Handy–Bessis bounds for the potential 1/r − 0.5r − 5r² + 2r³ (three dimensions, ℓ = 1)

A particle in three dimensions has H = ½p² + V(r), with V = 1/r − 0.5r − 5r² + 2r³ and ħ = m = 1. Its angular momentum is ℓ = 1. Bound the lowest level of this sector, E₀.

Bounds, including derived ones, are rounded outwards (lower ones down, upper ones up). Unless stated otherwise, widths come from the printed numbers.

The reduced radial function u obeys −0.5u″ + Uu = Eu, with U = r⁻² + r⁻¹ − 0.5r − 5r² + 2r³, and vanishes at the origin like r². The lowest state has no node, so μₜ = ∫rᵗ Gu dr, with G = r², are the moments of a positive measure. For a test function Gh, (H − E)Gh = GR with
  R = −0.5h″ − 2r⁻¹h′ + (2r³ − 5r² − 0.5r + r⁻¹ − E)h.
At E = E₀, ∫GRu dr = 0. Taking h = rᵗ gives
  2μₜ₊₃ − 5μₜ₊₂ − 0.5μₜ₊₁ − Eμₜ + μₜ₋₁ − 0.5t(t + 3)μₜ₋₂ = 0
With μ₀ = 1, in terms of E, μ₁, μ₋₁ and μ₂,
  μ₃ = 0.5E + 0.25μ₁ − 0.5μ₋₁ + 2.5μ₂
  μ₄ = −0.5 + 1.25E + 0.625μ₁ + 0.5Eμ₁ − 0.25μ₋₁ + 6.5μ₂
  μ₅ = 1.25 + 3.25E + 1.125μ₁ + 1.25Eμ₁ − 0.75μ₋₁ + 16.875μ₂ + 0.5Eμ₂
  μ₆ = (96 + 270E + 8E² + 239μ₁ + 108Eμ₁ − 62μ₋₁ − 8Eμ₋₁ + 1386μ₂ + 80Eμ₂)/32

Their Hankel matrix must be positive, also when weighted by r⁻¹. For instance,
  μ₁μ₃ − μ₂² = 0.5Eμ₁ + 0.25μ₁² + 2.5μ₁μ₂ − 0.5μ₁μ₋₁ − μ₂² ≥ 0
  μ₂μ₄ − μ₃² = (−4E² − 4Eμ₁ − 8μ₂ − 20Eμ₂ + 8Eμ₋₁ − μ₁² − 10μ₁μ₂ + 8Eμ₁μ₂ + 4μ₁μ₋₁ + 4μ₂² + 36μ₂μ₋₁ − 4μ₋₁²)/16 ≥ 0
Where that fails, some h has R > 0, which the integral above forbids at E₀. At E = −4,
  h = r³ − 30r + 66
  h′ = 3r² − 30
  h″ = 6r
  R = 2r⁶ − 5r⁵ − 60.5r⁴ + 286r³ − 314r² − 162r + 234 + 126r⁻¹
R is positive for r > 0, with minimum 1.4 at r ≈ 1.79. As h > 0 too, the local energy E + R/h exceeds E, and E₀ > −4 (Barta).
At E = −2.2,
  h = r⁵ − 8r⁴ + 18r³ + 3r² − 43r + 21.6
  h′ = 5r⁴ − 32r³ + 54r² + 6r − 43
  h″ = 20r³ − 96r² + 108r + 6
  R = 2r⁸ − 21r⁷ + 75.5r⁶ − 77.8r⁵ − 126.6r⁴ + 268.3r³ + 50.1r² − 264.4r − 10.48 + 107.6r⁻¹
R is positive for r > 0, with minimum 0.15 at r ≈ 2.31. Here h changes sign at r ≈ 0.593 and 2.70. Kept only where h < 0, so that hR < 0, the test function is a trial state of energy below E, so E₀ < −2.2.
The table has the best bounds found as more moments are used, each with an exactly checked h. Diagonalization guides the search for E. The interval's width is relative to the first excitation energy in this sector, E₁ − E₀ ≈ 3.54.

moments up to | matrix size | E₀ | width | seconds
r⁴ | 3 | ≥ −5.0 | — | 0.03
r⁶ | 4 | ≥ −3.6 | — | 0.03
r⁸ | 5 | [−3.6, −2.35] | 0.35 | 0.05
r¹⁰ | 6 | [−2.93, −2.38] | 0.16 | 0.05
r¹² | 7 | [−2.92, −2.781] | 0.039 | 0.07
r¹⁴ | 8 | [−2.833, −2.792] | 0.012 | 0.08
r¹⁶ | 9 | [−2.829, −2.8177] | 0.0032 | 0.09
r²⁰ | 11 | [−2.82149, −2.82087] | 1.8×10⁻⁴ | 0.1
r²⁴ | 13 | [−2.821123, −2.821091] | 9.0×10⁻⁶ | 0.2
r²⁸ | 15 | [−2.8211071, −2.8211053] | 5.1×10⁻⁷ | 0.3
r³² | 17 | [−2.82110646, −2.82110635] | 3.1×10⁻⁸ | 0.5

With moments up to r¹²: leaving out the matrix weighted by r⁻¹ changes the unrounded width by less than 3%. Any positive factor may multiply both the measure and the test function, which changes the recursion. With moments up to r¹², and factors scaled to the diagonalized state's size:

factor | E₀ | width
exp(−0.6r) | [−2.89, −2.776] | 0.032
exp(−1.5r) | [−2.849, −2.71] | 0.039
exp(−4r) | [−2.865, −2.66] | 0.058
exp(−0.16r²) | [−2.856, −2.793] | 0.018
exp(−0.4r²) | [−2.828, −2.795] | 0.0093
exp(−r²) | [−2.8237, −2.811] | 0.0036

With the factor exp(−r²),
  R = −0.5h″ + (2r − 2r⁻¹)h′ + (2r³ − 7r² − 0.5r + 5 + r⁻¹ − E)h
  2μₜ₊₃ − 7μₜ₊₂ − 0.5μₜ₊₁ + [(2t + 5) − E]μₜ + μₜ₋₁ − 0.5t(t + 3)μₜ₋₂ = 0
At E = −2.9,
  h = r⁷ − 14r⁶ + 64r⁵ − 100r⁴ + 60r³ + 37r² − 48r + 20.8
  h′ = 7r⁶ − 84r⁵ + 320r⁴ − 400r³ + 180r² + 74r − 48
  h″ = 42r⁵ − 420r⁴ + 1280r³ − 1200r² + 360r + 74
  R = 2r¹⁰ − 35r⁹ + 225.5r⁸ − 619.1r⁷ + 510.4r⁶ + 800.6r⁵ − 1533r⁴ − 186.9r³ + 1778.7r² − 988.6r − 68.68 + 116.8r⁻¹
R is positive for r > 0, with minimum 0.12 at r ≈ 2.00. Also h > 0, so E₀ > −2.9.
At E = −2.81,
  h = r⁷ − 6r⁶ + 12.8r⁵ − 14.2r⁴ + 4.2r³ + 2.24r² − 3.73r + 0.28
  h′ = 7r⁶ − 36r⁵ + 64r⁴ − 56.8r³ + 12.6r² + 4.48r − 3.73
  h″ = 42r⁵ − 180r⁴ + 256r³ − 170.4r² + 25.2r + 4.48
  R = 2r¹⁰ − 19r⁹ + 67.1r⁸ − 93.19r⁷ − 16.46r⁶ + 169.148r⁵ − 74.942r⁴ − 186.648r³ + 229.3594r² − 72.2913r − 12.7432 + 7.74r⁻¹
R is positive for r > 0, with minimum 0.0011 at r ≈ 1.20. Here h changes sign at r ≈ 0.0793 and 3.30, so E₀ < −2.81.

moments up to | E₀ with this factor | width | seconds
r⁴ | ≥ −7.6 | — | 0.03
r⁶ | [−3.4, −0.02] | 0.95 | 0.05
r⁸ | [−2.93, −2.49] | 0.12 | 0.05
r¹⁰ | [−2.89, −2.811] | 0.022 | 0.06
r¹² | [−2.8237, −2.811] | 0.0036 | 0.07
r¹⁴ | [−2.8219, −2.8201] | 5.1×10⁻⁴ | 0.09
r¹⁶ | [−2.82132, −2.82105] | 7.6×10⁻⁵ | 0.1
r²⁰ | [−2.8211105, −2.8211054] | 1.4×10⁻⁶ | 0.2
r²⁴ | [−2.82110646, −2.82110637] | 2.5×10⁻⁸ | 0.2

Let E* be the lowest level for ℓ = 2. With test functions r³ exp(−r²) h,
  R = −0.5h″ + (2r − 3r⁻¹)h′ + (2r³ − 7r² − 0.5r + 7 + r⁻¹ − E)h
  2μₜ₊₃ − 7μₜ₊₂ − 0.5μₜ₊₁ + [(2t + 7) − E]μₜ + μₜ₋₁ − 0.5t(t + 5)μₜ₋₂ = 0
  μ₃ = −3.5 + 0.5E + 0.25μ₁ − 0.5μ₋₁ + 3.5μ₂
  μ₄ = −12.75 + 1.75E − 3.625μ₁ + 0.5Eμ₁ − 0.25μ₋₁ + 12.5μ₂
  μ₅ = −42 + 6.25E − 13.125μ₁ + 1.75Eμ₁ − μ₋₁ + 39.125μ₂ + 0.5Eμ₂
At E = −2.3,
  h = r⁵ + 50r⁴ − 50r³ + 60r² + 30
  h′ = 5r⁴ + 200r³ − 150r² + 120r
  h″ = 20r³ + 600r² − 300r + 120
  R = 2r⁸ + 93r⁷ − 450.5r⁶ + 464.3r⁵ + 471r⁴ − 710r³ − 362r² + 645r − 141 + 30r⁻¹
R is positive for r > 0, with minimum 12 at r ≈ 1.97. Also h > 0, so E* > −2.3.
At E = −1.9,
  h = r⁵ − 6r⁴ + 11r³ − 8r² − 0.4r + 1.7
  h′ = 5r⁴ − 24r³ + 33r² − 16r − 0.4
  h″ = 20r³ − 72r² + 66r − 16
  R = 2r⁸ − 19r⁷ + 63.5r⁶ − 71.1r⁵ − 50.7r⁴ + 143.1r³ + 4.1r² − 145.21r + 70.73 + 2.9r⁻¹
R is positive for r > 0, with minimum 0.052 at r ≈ 1.79. Here h changes sign at r ≈ 0.700 and 3.52, so E* < −1.9.
Moments up to r²⁴ put E* in [−2.07036305, −2.07036299], and E* − E₀ in [0.75074332, 0.75074347].